Pair creation of bosons on a graph of six sites and seven bonds

The a are boson annihilation operators. Enclose the lowest eigenvalue E₀ of
  (a) H = 7a₁†a₁ + 7a₂†a₂ + 7a₃†a₃ + 7a₄†a₄ + 9a₅†a₅ + 7a₆†a₆ + (a₁a₂ + 2a₂a₃ + a₂a₄ + a₂a₅ − 2a₂a₆ − 2a₄a₆ + a₅a₆ + h.c.)
  (b) H = 8a₁†a₁ + 8a₂†a₂ + 8a₃†a₃ + 8a₄†a₄ + 8a₅†a₅ + 8a₆†a₆ + (a₁a₂ + a₂a₃ + a₂a₄ + a₂a₅ + a₂a₆ + a₄a₆ + a₅a₆ + h.c.)
  (c) H = 18a₁†a₁ + 18a₂†a₂ + 18a₃†a₃ + 13a₄†a₄ + 13a₅†a₅ + 18a₆†a₆ + (2a₁a₂ + 2a₂a₃ + 2a₂a₄ + 2a₂a₅ + 4a₂a₆ + 2a₄a₆ + 2a₅a₆ + h.c.)

Bounds are rounded outwards (lower ones down, upper ones up). Percentages come from the rounded numbers as printed.

(a) Write |A|² for A†A, and share each pair term between the squares of its two sites:
  |12a₁ + a₂†|² = 1 + 144a₁†a₁ + a₂†a₂ + (12a₁a₂ + h.c.)
  |a₁† + 12a₂ + 2a₃† + a₄† + a₅† − 2a₆†|² = 11 + a₁†a₁ + 144a₂†a₂ + 4a₃†a₃ + a₄†a₄ + a₅†a₅ + 4a₆†a₆ + (12a₁a₂ + 2a₃†a₁ + a₄†a₁ + a₅†a₁ − 2a₆†a₁ + 24a₂a₃ + 12a₂a₄ + 12a₂a₅ − 24a₂a₆ + 2a₄†a₃ + 2a₅†a₃ − 4a₆†a₃ + a₅†a₄ − 2a₆†a₄ − 2a₆†a₅ + h.c.)
  |a₂† + 6a₃|² = 1 + a₂†a₂ + 36a₃†a₃ + (6a₂a₃ + h.c.)
  |a₂† + 12a₄ − 2a₆†|² = 5 + a₂†a₂ + 144a₄†a₄ + 4a₆†a₆ + (12a₂a₄ − 2a₆†a₂ − 24a₄a₆ + h.c.)
  |a₂† + 16a₅ + a₆†|² = 2 + a₂†a₂ + 256a₅†a₅ + a₆†a₆ + (16a₂a₅ + a₆†a₂ + 16a₅a₆ + h.c.)
  |−2a₂† − 2a₄† + a₅† + 12a₆|² = 9 + 4a₂†a₂ + 4a₄†a₄ + a₅†a₅ + 144a₆†a₆ + (4a₄†a₂ − 2a₅†a₂ − 24a₂a₆ − 2a₅†a₄ − 24a₄a₆ + 12a₅a₆ + h.c.)
Subtracting these from H with weights 1/24, 1/24, 1/6, 1/24, 1/32, 1/24 leaves R, where
  96R = −126 + 92a₁†a₁ + 53a₂†a₂ + 80a₃†a₃ + 76a₄†a₄ + 88a₅†a₅ + 61a₆†a₆ − (8a₃†a₁ + 4a₄†a₁ + 4a₅†a₁ − 8a₆†a₁ + 16a₄†a₂ − 8a₅†a₂ − 5a₆†a₂ + 8a₄†a₃ + 8a₅†a₃ − 16a₆†a₃ − 4a₅†a₄ − 8a₆†a₄ − 8a₆†a₅ + h.c.).
Its quadratic part is diagonally dominant, hence nonnegative, so E₀ ≥ −21/16 = −1.3125.

For an upper bound, take (15 − a₁†a₂† − 2a₂†a₃† − a₂†a₄† − a₂†a₅† + 2a₂†a₆† + 2a₄†a₆† − a₅†a₆†)|0⟩. With amplitudes v₀ and vᵢⱼ, pair couplings g and frequencies ω, the energy is 2v₀Σ gᵢⱼvᵢⱼ + Σ (ωᵢ + ωⱼ)vᵢⱼ² over the squared norm. So ⟨H⟩ = [30·(−16) + 14 + 14·4 + 14 + 16 + 14·4 + 14·4 + 16]/241 = −252/241 ≤ −1.0456.

Hence −1.3125 ≤ E₀ ≤ −1.0456, a gap of 26% of the trial energy's depth below the vacuum (at 0). Numerically (uncertified) E₀ ≈ −1.2019, so the upper bound has 59% of the slack.

(b) Take
  |14a₁ + a₂†|² = 1 + 196a₁†a₁ + a₂†a₂ + (14a₁a₂ + h.c.)
  |a₁† + 14a₂ + a₃† + a₄† + a₅† + a₆†|² = 5 + a₁†a₁ + 196a₂†a₂ + a₃†a₃ + a₄†a₄ + a₅†a₅ + a₆†a₆ + (14a₁a₂ + a₃†a₁ + a₄†a₁ + a₅†a₁ + a₆†a₁ + 14a₂a₃ + 14a₂a₄ + 14a₂a₅ + 14a₂a₆ + a₄†a₃ + a₅†a₃ + a₆†a₃ + a₅†a₄ + a₆†a₄ + a₆†a₅ + h.c.)
  |a₂† + 14a₃|² = 1 + a₂†a₂ + 196a₃†a₃ + (14a₂a₃ + h.c.)
  |a₂† + 14a₄ + a₆†|² = 2 + a₂†a₂ + 196a₄†a₄ + a₆†a₆ + (14a₂a₄ + a₆†a₂ + 14a₄a₆ + h.c.)
  |a₂† + 14a₅ + a₆†|² = 2 + a₂†a₂ + 196a₅†a₅ + a₆†a₆ + (14a₂a₅ + a₆†a₂ + 14a₅a₆ + h.c.)
  |a₂† + a₄† + a₅† + 14a₆|² = 3 + a₂†a₂ + a₄†a₄ + a₅†a₅ + 196a₆†a₆ + (a₄†a₂ + a₅†a₂ + 14a₂a₆ + a₅†a₄ + 14a₄a₆ + 14a₅a₆ + h.c.)
Subtracting these from H with weights 1/28, 1/28, 1/28, 1/28, 1/28, 1/28 leaves R, where
  28R = −14 + 27a₁†a₁ + 23a₂†a₂ + 27a₃†a₃ + 26a₄†a₄ + 26a₅†a₅ + 25a₆†a₆ − (a₃†a₁ + a₄†a₁ + a₅†a₁ + a₆†a₁ + a₄†a₂ + a₅†a₂ + 2a₆†a₂ + a₄†a₃ + a₅†a₃ + a₆†a₃ + 2a₅†a₄ + a₆†a₄ + a₆†a₅ + h.c.).
Its quadratic part is diagonally dominant, hence nonnegative, so E₀ ≥ −1/2 = −0.5.

For an upper bound, take (16 − a₁†a₂† − a₂†a₃† − a₂†a₄† − a₂†a₅† − a₂†a₆† − a₄†a₆† − a₅†a₆†)|0⟩. So ⟨H⟩ = [32·(−7) + 16 + 16 + 16 + 16 + 16 + 16 + 16]/263 = −112/263 ≤ −0.4258.

Hence −0.5 ≤ E₀ ≤ −0.4258, a gap of 17% of the trial energy's depth below the vacuum (at 0). Numerically E₀ ≈ −0.4481, so the lower bound has 70% of the slack.

(c) Take
  |17a₁ + a₂†|² = 1 + 289a₁†a₁ + a₂†a₂ + (17a₁a₂ + h.c.)
  |a₁† + 17a₂ + a₃† + a₄† + a₅† + 2a₆†|² = 8 + a₁†a₁ + 289a₂†a₂ + a₃†a₃ + a₄†a₄ + a₅†a₅ + 4a₆†a₆ + (17a₁a₂ + a₃†a₁ + a₄†a₁ + a₅†a₁ + 2a₆†a₁ + 17a₂a₃ + 17a₂a₄ + 17a₂a₅ + 34a₂a₆ + a₄†a₃ + a₅†a₃ + 2a₆†a₃ + a₅†a₄ + 2a₆†a₄ + 2a₆†a₅ + h.c.)
  |a₂† + 17a₃|² = 1 + a₂†a₂ + 289a₃†a₃ + (17a₂a₃ + h.c.)
  |a₂† + 12a₄ + a₆†|² = 2 + a₂†a₂ + 144a₄†a₄ + a₆†a₆ + (12a₂a₄ + a₆†a₂ + 12a₄a₆ + h.c.)
  |a₂† + 12a₅ + a₆†|² = 2 + a₂†a₂ + 144a₅†a₅ + a₆†a₆ + (12a₂a₅ + a₆†a₂ + 12a₅a₆ + h.c.)
  |2a₂† + a₄† + a₅† + 17a₆|² = 6 + 4a₂†a₂ + a₄†a₄ + a₅†a₅ + 289a₆†a₆ + (2a₄†a₂ + 2a₅†a₂ + 34a₂a₆ + a₅†a₄ + 17a₄a₆ + 17a₅a₆ + h.c.)
Subtracting these from H with weights 1/17, 1/17, 1/17, 1/12, 1/12, 1/17 leaves R, where
  102R = −130 + 96a₁†a₁ + 49a₂†a₂ + 96a₃†a₃ + 90a₄†a₄ + 90a₅†a₅ + 61a₆†a₆ − (6a₃†a₁ + 6a₄†a₁ + 6a₅†a₁ + 12a₆†a₁ + 12a₄†a₂ + 12a₅†a₂ + 17a₆†a₂ + 6a₄†a₃ + 6a₅†a₃ + 12a₆†a₃ + 12a₅†a₄ + 12a₆†a₄ + 12a₆†a₅ + h.c.).
The quadratic part of 102R is (1/49)|49a₂ − 12a₄ − 12a₅ − 17a₆|² + (3/8)|16a₁ − a₃ − a₄ − a₅ − 2a₆|² + (17/40)|15a₃ − a₄ − a₅ − 2a₆|² + (4/2695)|−64a₄ − 64a₅ + 187a₆|² + (2/539)|147a₄ − 40a₅|² + (3638/49)|a₅|², so E₀ ≥ −65/51 ≥ −1.2746.

For an upper bound, take (16 − a₁†a₂† − a₂†a₃† − a₂†a₄† − a₂†a₅† − 2a₂†a₆† − a₄†a₆† − a₅†a₆†)|0⟩. So ⟨H⟩ = [32·(−20) + 36 + 36 + 31 + 31 + 36·4 + 31 + 31]/266 = −150/133 ≤ −1.1278.

Hence −1.2746 ≤ E₀ ≤ −1.1278, a gap of 13% of the trial energy's depth below the vacuum (at 0). Numerically E₀ ≈ −1.2242, so the upper bound has 66% of the slack.